Thermal correlation of the spin-½ transverse-field Ising model on the two-leg ladder at T = 5

The infinite two-leg ladder has sites A and B in each cell (x). With a bare letter meaning cell 0, the bonds of type 1 are the translates of A–A(1) and B–B(1); those of type 2 are the translates of A–B. Each site has Pauli matrices X, Y, Z, and H is the sum of XᵢXⱼ over bonds of type 1, −(1/2) XᵢXⱼ over bonds of type 2 and −2 Zᵢ over sites. Bound ⟨X₁X₂⟩, where spin 1 is on A and spin 2 is on A(1), in any equilibrium state at temperature T = 5 that has all of H's symmetries.

Bounds are rounded outwards (lower ones down, upper ones up), unless marked "about". Gaps come from the printed numbers.

In equilibrium no local operator a can lower the free energy, which gives the energy–entropy balance ⟨a†[H,a]⟩/T ≥ ⟨a†a⟩ ln(⟨a†a⟩/⟨aa†⟩). The right side is convex, and so at least its tangent (1 + t)⟨a†a⟩ − c⟨aa†⟩ whenever c ≥ eᵗ.

Number the nearby sites 3 = A(−1), 4 = B, 5 = A(2), 6 = B(1). Then [H, X₁] = −4iY₁ and [H, Z₁] = −2iY₁X₂ − 2iY₁X₃ + iY₁X₄, and so on. Symmetry, with complex conjugation, reduces the averages needed below to m₁ = ⟨X₁X₂⟩, m₂ = ⟨Y₁Y₂⟩, m₃ = ⟨Z₁Z₂⟩, m₄ = ⟨X₁X₄⟩, m₅ = ⟨X₂X₃⟩, m₆ = ⟨X₂X₄⟩, m₇ = ⟨Z₁⟩, m₈ = ⟨Z₁X₂X₃⟩ and m₉ = ⟨Z₁X₂X₄⟩. Each inequality is scaled to whole numbers.

For a lower bound:
a = X₁X₂ + Y₁Y₂ − Z₁Z₂ has ⟨a†a⟩ = 3 + 2m₁ + 2m₂ − 2m₃, ⟨aa†⟩ = 3 + 2m₁ + 2m₂ − 2m₃ and ⟨a†[H,a]⟩ = −8m₁ + 4m₄ − 8m₅ + 4m₆, and with t = 0, c = 1 gives −2m₁ + m₄ − 2m₅ + m₆ ≥ 0.
a = −iY₂ + X₁Z₂ + iY₁ − Z₁X₂ has ⟨a†a⟩ = 4 − 4m₁ − 4m₂ − 4m₃, ⟨aa†⟩ = 4 + 4m₁ − 4m₂ + 4m₃ and ⟨a†[H,a]⟩ = 8 − 16m₁ − 8m₂ − 8m₃ + 4m₄ + 8m₅ − 4m₆, and with t = 1, c = 11/4 gives 23 + 79m₁ − 23m₂ + 87m₃ + 4m₄ + 8m₅ − 4m₆ ≥ 0.
a = X₂ − iY₂ + X₁Z₂ has ⟨a†a⟩ = 3 − 2m₁ + 2m₇, ⟨aa†⟩ = 3 + 2m₁ − 2m₇ and ⟨a†[H,a]⟩ = 12 − 12m₁ − 4m₂ + 2m₄ + 4m₅ − 2m₆ + 14m₇ + 2m₈ − m₉, and with t = 3/2, c = 9/2 gives 42 + 58m₁ − 4m₂ + 2m₄ + 4m₅ − 2m₆ − 56m₇ + 2m₈ − m₉ ≥ 0.
a = Z₂ − iX₁Y₂ − iY₁X₂ + Z₁ has ⟨a†a⟩ = 4 − 4m₁ + 4m₂ + 4m₃, ⟨aa†⟩ = 4 + 4m₁ − 4m₂ + 4m₃ and ⟨a†[H,a]⟩ = 8 − 16m₁ + 8m₂ + 8m₃ + 4m₄ + 8m₅ − 4m₆ + 32m₇, and with t = 3/2, c = 9/2 gives 12 + 31m₁ − 33m₂ + 12m₃ + m₄ + 2m₅ − m₆ + 8m₇ ≥ 0.
a = −iY₂ + X₁Z₂ − iY₁ + Z₁X₂ has ⟨a†a⟩ = 4 − 4m₁ + 4m₂ + 4m₃, ⟨aa†⟩ = 4 + 4m₁ + 4m₂ − 4m₃ and ⟨a†[H,a]⟩ = 8 − 16m₁ + 8m₂ + 8m₃ + 4m₄ + 8m₅ − 4m₆ + 32m₇, and with t = 3/2, c = 9/2 gives 12 + 31m₁ + 12m₂ − 33m₃ + m₄ + 2m₅ − m₆ + 8m₇ ≥ 0.
Added with weights 77, 10, 4, 2, 27, these make 746 + 1767m₁ + 12m₂ + 3m₃ + 154m₄ + 8m₇ + 8m₈ − 4m₉ ≥ 0. As no m exceeds 1 in size, m₁ ≥ −935/1767, about −0.529.

For an upper bound:
a = X₁X₂ + Y₁Y₂ + Z₁Z₂ has ⟨a†a⟩ = 3 − 2m₁ − 2m₂ − 2m₃, ⟨aa†⟩ = 3 − 2m₁ − 2m₂ − 2m₃ and ⟨a†[H,a]⟩ = −8m₁ + 4m₄ + 8m₅ − 4m₆, and with t = 0, c = 1 gives −2m₁ + m₄ + 2m₅ − m₆ ≥ 0.
a = Z₂ + X₁X₂ + Y₁Y₂ + Z₁ has ⟨a†a⟩ = 4, ⟨aa†⟩ = 4 and ⟨a†[H,a]⟩ = −12m₁ + 4m₂ + 4m₄ + 8m₈ − 4m₉, and with t = 0, c = 1 gives −3m₁ + m₂ + m₄ + 2m₈ − m₉ ≥ 0.
a = Z₂ + iX₁Y₂ − iY₁X₂ − Z₁ has ⟨a†a⟩ = 4 + 4m₁ + 4m₂ − 4m₃, ⟨aa†⟩ = 4 − 4m₁ − 4m₂ − 4m₃ and ⟨a†[H,a]⟩ = −8 − 16m₁ − 8m₂ + 8m₃ + 4m₄ − 8m₅ + 4m₆, and with t = 1/8, c = 17/15 gives −47 − 367m₁ − 319m₂ + 47m₃ + 24m₄ − 48m₅ + 24m₆ ≥ 0.
a = Z₂ + X₁X₂ + iX₁Y₂ + Z₁ has ⟨a†a⟩ = 4 + 2m₁ − 2m₂ + 2m₃ − 2m₇, ⟨aa†⟩ = 4 − 2m₁ + 2m₂ + 2m₃ + 2m₇ and ⟨a†[H,a]⟩ = −12 − 20m₁ + 12m₂ − 12m₃ + 3m₄ − 4m₅ + 2m₆ + 20m₇ + 4m₈ − 2m₉, and with t = −1/8, c = 23/26 gives −614 − 1955m₁ + 1539m₂ − 619m₃ + 156m₄ − 208m₅ + 104m₆ + 1955m₇ + 208m₈ − 104m₉ ≥ 0.
Stationarity, ⟨[H, X₁Y₂]⟩ = 0, gives −4m₁ + 4m₂ − 2m₇ − 2m₈ + m₉ = 0.
Added with weights 541, 816, 19, 1, 913, these make −1507 − 16110m₁ − 54m₂ + 274m₃ + 1969m₄ − 38m₅ + 19m₆ + 129m₇ + 14m₈ − 7m₉ ≥ 0. As no m exceeds 1 in size, m₁ ≤ 997/16110, about 0.062.

Imposing this for every a on k connected sites, at 12 equally spaced t up to ±1.1, with stationarity and positive density matrices on k + 1 sites, is a semidefinite program. Gaps are relative to the size of a 14-site cluster's uncertified −0.18.
k | shapes of k sites | unknown averages | m₁ ≥ | m₁ ≤ | gap | time
1 | 1 | 7 | −0.978 | 0.237 | 675% | 0.09 s
2 | 2 | 25 | −0.313 | −0.095 | 121% | 0.3 s
3 | 2 | 135 | −0.238 | −0.146 | 51% | 2 s

At k = 3, the range is [−0.765, 0.765] without the balance inequalities, [−0.464, −0.145] with only the negative t, [−0.244, −0.118] with only the positive t, and [−0.247, −0.142] with four t up to ±0.9. Leaving out stationarity gives [−0.258, −0.125]. At other temperatures, with the t spaced to suit, it is [−0.053, −0.047] at T = 20, [−0.111, −0.087] at T = 10, [−0.438, −0.195] at T = 5/2 and [−0.517, −0.201] at T = 5/4.